A lower bound worked in full for FOO⁺, (4e, 4o)

The model geometry is Cs, with these bond lengths in Å: O1–O2 1.12; O2–F 1.43. Angle: F–O2–O1 114°. H is the Coulomb Hamiltonian of 4 electrons in the 4 natural orbitals of a ¹A′ CASSCF/cc-pVDZ solution, with 10 inner orbitals (9 a′, 1 a″) kept full.

Orbitals (Cs labels; main atomic weights):
1 (a′): σ(O1–O2); O2 2p 48%, O1 2p 47%
2 (a″): π(O1–O2); O2 2p 57%, O1 2p 41%
3 (a″): π*(O1–O2); O1 2p 57%, O2 2p 39%
4 (a′): σ*(O1–O2); O1 2p 37%, O2 2p 30%

With E_pq = Σ_σ a†_pσ a_qσ, and leaving out the constant energy of the nuclei and inner orbitals, H = Σ h_pq E_pq + ½ Σ (pq|rs)(E_pq E_rs − δ_qr E_ps). The integrals below, rounded to whole millihartrees (mEh), define this finite model, whose lower bounds say nothing about the continuum. Those not related to them by permutation symmetry are zero.
h₁₁ = −3672, h₂₂ = −3112, h₃₃ = −2761, h₄₄ = −2462, h₁₄ = 85, h₂₃ = −82
(11|11) = 846, (22|22) = 652, (33|33) = 730, (44|44) = 939, (11|22) = 671, (11|33) = 692, (11|44) = 866, (22|33) = 670, (22|44) = 708, (33|44) = 752
(12|12) = 40, (13|13) = 21, (14|14) = 243, (23|23) = 236, (24|24) = 37, (34|34) = 49
(11|14) = −21, (11|23) = 14, (12|13) = 2, (12|24) = −7, (12|34) = −38, (13|24) = −23, (13|34) = 1, (14|22) = −36, (14|23) = −193, (14|33) = 11, (22|23) = 43, (23|33) = −12, (23|44) = 1, (24|34) = 2

Enclose its lowest singlet energy E by a trial state and a certificate short enough to check.

Energy bounds are rounded outwards (lower ones down, upper ones up), and floors on eigenvalues and the certificate's constant are rounded down. Gaps come from the printed energies.

The determinant Φ with occupations |2200⟩ has E₀ = 2h₁₁ + 2h₂₂ + (11|11) + (22|22) + 4(11|22) − 2(12|12) = −9466. These orthogonal functions have its spin:
E₃₂²Φ/2, with coupling to Φ (23|23) = 236, lies −2h₂₂ + 2h₃₃ − (22|22) + (33|33) − 4(11|22) + 4(11|33) + 2(12|12) − 2(13|13) = 902 above it
E₃₂E₄₁Φ, with squared norm 4 and coupling to Φ −2(13|24) + 4(14|23) = −726
E₄₁²Φ/2, with coupling to Φ (14|14) = 243
E₃₁²E₄₂²Φ/4, with coupling to Φ 0
On Φ and these, H − E₀ has the lower triangle [0; 236, 902; −726, −696, 8894; 243, 0, −696, 2667; 0, 243, −726, 236, 3599]. The coefficients 1, −0.2, 0.06, −0.08, 0.03 give E ≤ −9466 − 115.2705/1.0617 ≤ −9574.57. Full CI, which is numerically exact, gives E ≤ −9577.734, so the correlation energy E₀ − E is 111.734 mEh.

On 4 electrons, H is a sum over pairs of K = (h + h′)/3 + v, where h and h′ act on the pair's two electrons and v is their repulsion. A singlet has on average 3 singlet and 3 triplet pairs. Each costs at least K's lowest eigenvalue for its spin (the D condition). The normalized pair 11 has 2×(−3672)/3 + 846 = −1602.0, and 12 has (−3672 − 3112)/3 + 671 ± 40. Here are K's blocks, as rounded lower triangles, each with a floor on its eigenvalues that was proved by exact elimination.
Singlet 11, 14, 22, 23, 33, 44: [−1602.0; 10.4, −935.7; 40.0, −9.9, −1422.7; 2.8, −61.0, 22.2, −1051.7; 21.0, 1.4, 236.0, −55.6, −1110.7; 243.0, 40.1, 37.0, 2.8, 49.0, −702.3] ≥ −1668.4
Singlet 12, 13, 24, 34: [−1550.3; −11.3, −1431.3; −14.7, −231.0, −1113.0; −216.0, 40.3, −24.3, −940.0] ≥ −1620.8
Triplet 12, 13, 24, 34: [−1630.3; −15.3, −1473.3; 0.7, 155.0, −1187.0; 170.0, −38.3, −28.3, −1038.0] ≥ −1676.2
Triplet 14, 23: [−1421.7; −15.0, −1523.7] ≥ −1525.9
So E ≥ −3×1668.4 − 3×1676.2 = −10033.8, a gap of 408% of the correlation energy.

Holes give the Q condition. The full shell has the Fock elements F₁₁ = −3672 + 846 + 2×671 − 40 + 2×692 − 21 + 2×866 − 243 = 1328, F₂₂ = −3112 + 652 + 2×671 − 40 + 2×670 − 236 + 2×708 − 37 = 1325, F₃₃ = −2761 + 730 + 2×692 − 21 + 2×670 − 236 + 2×752 − 49 = 1891, F₄₄ = −2462 + 939 + 2×866 − 243 + 2×708 − 37 + 2×752 − 49 = 2800, F₁₄ = 20 and F₂₃ = −25, and the energy tr(h + F) = −4663. Its 4 holes have −F for h and the same repulsion, and form 3 singlet and 3 triplet pairs.
Singlet 11, 14, 22, 23, 33, 44: [−39.3; −39.1, −267.0; 40.0, −9.9, −231.3; 2.8, −61.0, 72.6, −166.0; 21.0, 1.4, 236.0, −5.2, −530.7; 243.0, −9.4, 37.0, 2.8, 49.0, −927.7] ≥ −993.8
Singlet 12, 13, 24, 34: [−173.3; 24.3, −360.0; −49.7, −231.0, −630.0; −216.0, 5.3, 11.3, −762.7] ≥ −833.8
Triplet 12, 13, 24, 34: [−253.3; 20.3, −402.0; 35.7, 155.0, −704.0; 170.0, −3.3, 7.3, −860.7] ≥ −905.2
Triplet 14, 23: [−753.0; −15.0, −638.0] ≥ −755.0
So E ≥ −4663 − 3×993.8 − 3×905.2 = −10360.0, a gap of 700%.

Subtracting squares first does better. Let γ_pq = ⟨E_pq⟩ and Γ_pq,rs = Σ_στ ⟨a†_pσ a†_qτ a_sτ a_rσ⟩ = Γ_qp,sr = Γ_rs,pq in a real state, so that ⟨H⟩ = Σ h_pq γ_pq + ½ Σ (pr|qs) Γ_pq,rs. ‖B‖² is ⟨B†B⟩ summed over any spin components, P†_pq = a†_p↑a†_q↓ + a†_q↑a†_p↓ (one term if p = q), and T†_pq creates a normalized triplet pair.
s₁ = ‖E₁₄ − 0.59E₂₃ − 0.25E₃₂ + 0.17E₄₁‖² = 0.0289γ₁₁ + 0.0625γ₂₂ + 0.3481γ₃₃ + γ₄₄ + 1.0289Γ₁₄,₄₁ + 0.4106Γ₂₃,₃₂ + 0.34Γ₁₁,₄₄ − 0.7006Γ₁₂,₄₃ − 1.265Γ₁₃,₄₂ + 0.295Γ₂₂,₃₃
s₂ = ‖T†₁₄‖² = 3 − 1.5γ₁₁ − 1.5γ₄₄ + 0.5Γ₁₄,₁₄ − 0.5Γ₁₄,₄₁
s₃ = ‖P†₁₃ + 0.44P†₁₂ − 0.05P†₃₄ − 0.04P†₂₄‖² = 2.3954 − 1.1936γ₁₁ − 0.1952γ₂₂ − 1.0025γ₃₃ − 0.0041γ₄₄ + 0.1352γ₁₄ − 0.884γ₂₃ + 0.1936Γ₁₂,₁₂ + 0.1936Γ₁₂,₂₁ + Γ₁₃,₁₃ + Γ₁₃,₃₁ + 0.0016Γ₂₄,₂₄ + 0.0016Γ₂₄,₄₂ + 0.0025Γ₃₄,₃₄ + 0.0025Γ₃₄,₄₃ + 0.88Γ₁₂,₁₃ − 0.0352Γ₁₂,₂₄ + 0.88Γ₁₂,₃₁ − 0.044Γ₁₂,₃₄ − 0.0352Γ₁₂,₄₂ − 0.044Γ₁₂,₄₃ − 0.08Γ₁₃,₂₄ − 0.1Γ₁₃,₃₄ − 0.08Γ₁₃,₄₂ − 0.1Γ₁₃,₄₃ + 0.004Γ₂₄,₃₄ + 0.004Γ₂₄,₄₃
s₄ = ‖P†₁₁ + 0.2P†₂₂ + 0.12P†₄₄ + 0.08P†₃₃‖² = 1.0608 − γ₁₁ − 0.04γ₂₂ − 0.0064γ₃₃ − 0.0144γ₄₄ + 0.5Γ₁₁,₁₁ + 0.02Γ₂₂,₂₂ + 0.0032Γ₃₃,₃₃ + 0.0072Γ₄₄,₄₄ + 0.2Γ₁₁,₂₂ + 0.08Γ₁₁,₃₃ + 0.12Γ₁₁,₄₄ + 0.016Γ₂₂,₃₃ + 0.024Γ₂₂,₄₄ + 0.0096Γ₃₃,₄₄
s₅ = ‖P†₁₂ − 0.45P†₁₃ − 0.16P†₂₄ − 0.11P†₃₄‖² = 2.4804 − 1.2025γ₁₁ − 1.0256γ₂₂ − 0.2146γ₃₃ − 0.0377γ₄₄ + 0.221γ₁₄ + 0.8648γ₂₃ + Γ₁₂,₁₂ + Γ₁₂,₂₁ + 0.2025Γ₁₃,₁₃ + 0.2025Γ₁₃,₃₁ + 0.0256Γ₂₄,₂₄ + 0.0256Γ₂₄,₄₂ + 0.0121Γ₃₄,₃₄ + 0.0121Γ₃₄,₄₃ − 0.9Γ₁₂,₁₃ − 0.32Γ₁₂,₂₄ − 0.9Γ₁₂,₃₁ − 0.22Γ₁₂,₃₄ − 0.32Γ₁₂,₄₂ − 0.22Γ₁₂,₄₃ + 0.144Γ₁₃,₂₄ + 0.099Γ₁₃,₃₄ + 0.144Γ₁₃,₄₂ + 0.099Γ₁₃,₄₃ + 0.0352Γ₂₄,₃₄ + 0.0352Γ₂₄,₄₃
s₆ = ‖P†₂₂ + 0.28P†₂₃ + 0.2P†₃₃‖² = 1.1968 − 1.0784γ₂₂ − 0.1184γ₃₃ − 0.672γ₂₃ + 0.5Γ₂₂,₂₂ + 0.0784Γ₂₃,₂₃ + 0.0784Γ₂₃,₃₂ + 0.02Γ₃₃,₃₃ + 0.56Γ₂₂,₂₃ + 0.2Γ₂₂,₃₃ + 0.112Γ₂₃,₃₃
s₇ = ‖E₂₃ + 0.64E₁₄ + 0.14E₃₂ − 0.05E₄₁‖² = 0.0025γ₁₁ + 0.0196γ₂₂ + γ₃₃ + 0.4096γ₄₄ + 0.4121Γ₁₄,₄₁ + 1.0196Γ₂₃,₃₂ − 0.064Γ₁₁,₄₄ + 0.0792Γ₁₂,₄₃ + 1.266Γ₁₃,₄₂ + 0.28Γ₂₂,₃₃
s₈ = ‖P†₂₂ + 0.22P†₃₃ − 0.22P†₁₁ + 0.02P†₄₄‖² = 1.0972 − 0.0484γ₁₁ − γ₂₂ − 0.0484γ₃₃ − 0.0004γ₄₄ + 0.0242Γ₁₁,₁₁ + 0.5Γ₂₂,₂₂ + 0.0242Γ₃₃,₃₃ + 0.0002Γ₄₄,₄₄ − 0.22Γ₁₁,₂₂ − 0.0484Γ₁₁,₃₃ − 0.0044Γ₁₁,₄₄ + 0.22Γ₂₂,₃₃ + 0.02Γ₂₂,₄₄ + 0.0044Γ₃₃,₄₄

In ⟨H⟩ − 467.7s₁ − 151.5s₂ − 56s₃ − 194s₄ − 50s₅ − 92.8s₆ − 88.6s₇ − 12s₈, these coefficients change:
constant: −3×151.5 − 2.3954×56 − 1.0608×194 − 2.4804×50 − 1.1968×92.8 − 1.0972×12 ≥ −1042.69
γ₁₁: −3672 − 0.0289×467.7 + 1.5×151.5 + 1.1936×56 + 194 + 1.2025×50 − 0.0025×88.6 + 0.0484×12 ≈ −3136.94
γ₂₂: −3112 − 0.0625×467.7 + 0.1952×56 + 0.04×194 + 1.0256×50 + 1.0784×92.8 − 0.0196×88.6 + 12 ≈ −2960.92
γ₃₃: −2761 − 0.3481×467.7 + 1.0025×56 + 0.0064×194 + 0.2146×50 + 0.1184×92.8 − 88.6 + 0.0484×12 ≈ −2932.73
γ₄₄: −2462 − 467.7 + 1.5×151.5 + 0.0041×56 + 0.0144×194 + 0.0377×50 − 0.4096×88.6 + 0.0004×12 ≈ −2733.83
γ₁₄: 170 − 0.1352×56 − 0.221×50 ≈ 151.38
γ₂₃: −164 + 0.884×56 − 0.8648×50 + 0.672×92.8 ≈ −95.37
Γ₁₁,₁₁: 423 − 0.5×194 − 0.0242×12 ≈ 325.71
Γ₁₂,₁₂: 671 − 0.1936×56 − 50 ≈ 610.16
Γ₁₂,₂₁: 40 − 0.1936×56 − 50 ≈ −20.84
Γ₁₃,₁₃: 692 − 56 − 0.2025×50 ≈ 625.88
Γ₁₃,₃₁: 21 − 56 − 0.2025×50 ≈ −45.13
Γ₁₄,₁₄: 866 − 0.5×151.5 = 790.25
Γ₁₄,₄₁: 243 − 1.0289×467.7 + 0.5×151.5 − 0.4121×88.6 ≈ −198.98
Γ₂₂,₂₂: 326 − 0.02×194 − 0.5×92.8 − 0.5×12 = 269.72
Γ₂₃,₂₃: 670 − 0.0784×92.8 ≈ 662.72
Γ₂₃,₃₂: 236 − 0.4106×467.7 − 0.0784×92.8 − 1.0196×88.6 ≈ −53.65
Γ₂₄,₂₄: 708 − 0.0016×56 − 0.0256×50 ≈ 706.63
Γ₂₄,₄₂: 37 − 0.0016×56 − 0.0256×50 ≈ 35.63
Γ₃₃,₃₃: 365 − 0.0032×194 − 0.02×92.8 − 0.0242×12 ≈ 362.23
Γ₃₄,₃₄: 752 − 0.0025×56 − 0.0121×50 ≈ 751.26
Γ₃₄,₄₃: 49 − 0.0025×56 − 0.0121×50 ≈ 48.26
Γ₄₄,₄₄: 469.5 − 0.0072×194 − 0.0002×12 ≈ 468.1
Γ₁₁,₂₂: 40 − 0.2×194 + 0.22×12 = 3.84
Γ₁₁,₃₃: 21 − 0.08×194 + 0.0484×12 ≈ 6.06
Γ₁₁,₄₄: 243 − 0.34×467.7 − 0.12×194 + 0.064×88.6 + 0.0044×12 ≈ 66.43
Γ₁₂,₁₃: 28 − 0.88×56 + 0.9×50 = 23.72
Γ₁₂,₂₄: −14 + 0.0352×56 + 0.32×50 ≈ 3.97
Γ₁₂,₃₁: 4 − 0.88×56 + 0.9×50 = −0.28
Γ₁₂,₃₄: −46 + 0.044×56 + 0.22×50 ≈ −32.54
Γ₁₂,₄₂: −72 + 0.0352×56 + 0.32×50 ≈ −54.03
Γ₁₂,₄₃: −386 + 0.7006×467.7 + 0.044×56 + 0.22×50 − 0.0792×88.6 ≈ −51.88
Γ₁₃,₂₄: −76 + 0.08×56 − 0.144×50 = −78.72
Γ₁₃,₃₄: 2 + 0.1×56 − 0.099×50 = 2.65
Γ₁₃,₄₂: −386 + 1.265×467.7 + 0.08×56 − 0.144×50 − 1.266×88.6 ≈ 90.75
Γ₁₃,₄₃: 22 + 0.1×56 − 0.099×50 = 22.65
Γ₂₂,₂₃: 86 − 0.56×92.8 ≈ 34.03
Γ₂₂,₃₃: 236 − 0.295×467.7 − 0.016×194 − 0.2×92.8 − 0.28×88.6 − 0.22×12 ≈ 48.92
Γ₂₂,₄₄: 37 − 0.024×194 − 0.02×12 ≈ 32.1
Γ₂₃,₃₃: −24 − 0.112×92.8 ≈ −34.39
Γ₂₄,₃₄: 2 − 0.004×56 − 0.0352×50 ≈ 0.02
Γ₂₄,₄₃: 4 − 0.004×56 − 0.0352×50 ≈ 2.02
Γ₃₃,₄₄: 49 − 0.0096×194 − 0.0044×12 ≈ 47.08
Sharing each, unrounded, among its equal moments gives new integrals, and a new K.
Singlet 11, 14, 22, 23, 33, 44: [−1439.87; 5.98, −1365.65; 3.84, −9.90, −1434.51; 2.83, −61.00, 1.58, −1355.47; 6.06, 1.41, 48.92, −46.80, −1230.69; 66.43, 35.68, 32.10, 2.83, 47.08, −886.35] ≥ −1448.33
Singlet 12, 13, 24, 34: [−1443.30; −4.18, −1442.47; 0.20, 6.02, −1155.99; −42.21, 37.88, −14.88, −1089.34] ≥ −1448.34
Triplet 12, 13, 24, 34: [−1401.62; −3.90, −1352.22; 3.77, −84.74, −1227.25; 9.67, −35.23, −16.90, −1185.85] ≥ −1402.19
Triplet 14, 23: [−967.69; −15.00, −1248.18] ≥ −1248.98
So E ≥ −1042.69 − 3×1448.34 − 3×1402.19 = −9594.28, a gap of 15%, and with the short trial state −9594.28 ≤ E ≤ −9574.57.

What each square buys, with the weights optimized afresh each time:
square | E ≥ with those up to it | E ≥ with all but it
s₁ | −9835 | −9861
s₂ | −9695.3 | −9708.2
s₃ | −9684.6 | −9626.1
s₄ | −9665.2 | −9661.6
s₅ | −9626.1 | −9665.1
s₆ | −9599.1 | −9617.5
s₇ | −9594.2 | −9599.1
s₈ | −9593.9 | −9594.2

A semidefinite program over all squares of aa, a†a† and a†a (DQG) certifies −9580.93 (a gap of 2.9%, in 0.02 s). Adding T1 and T2′, the sums of two squares of cubic operators whose three-electron terms cancel, gives −9577.872 (a gap of 0.12%, in 0.06 s).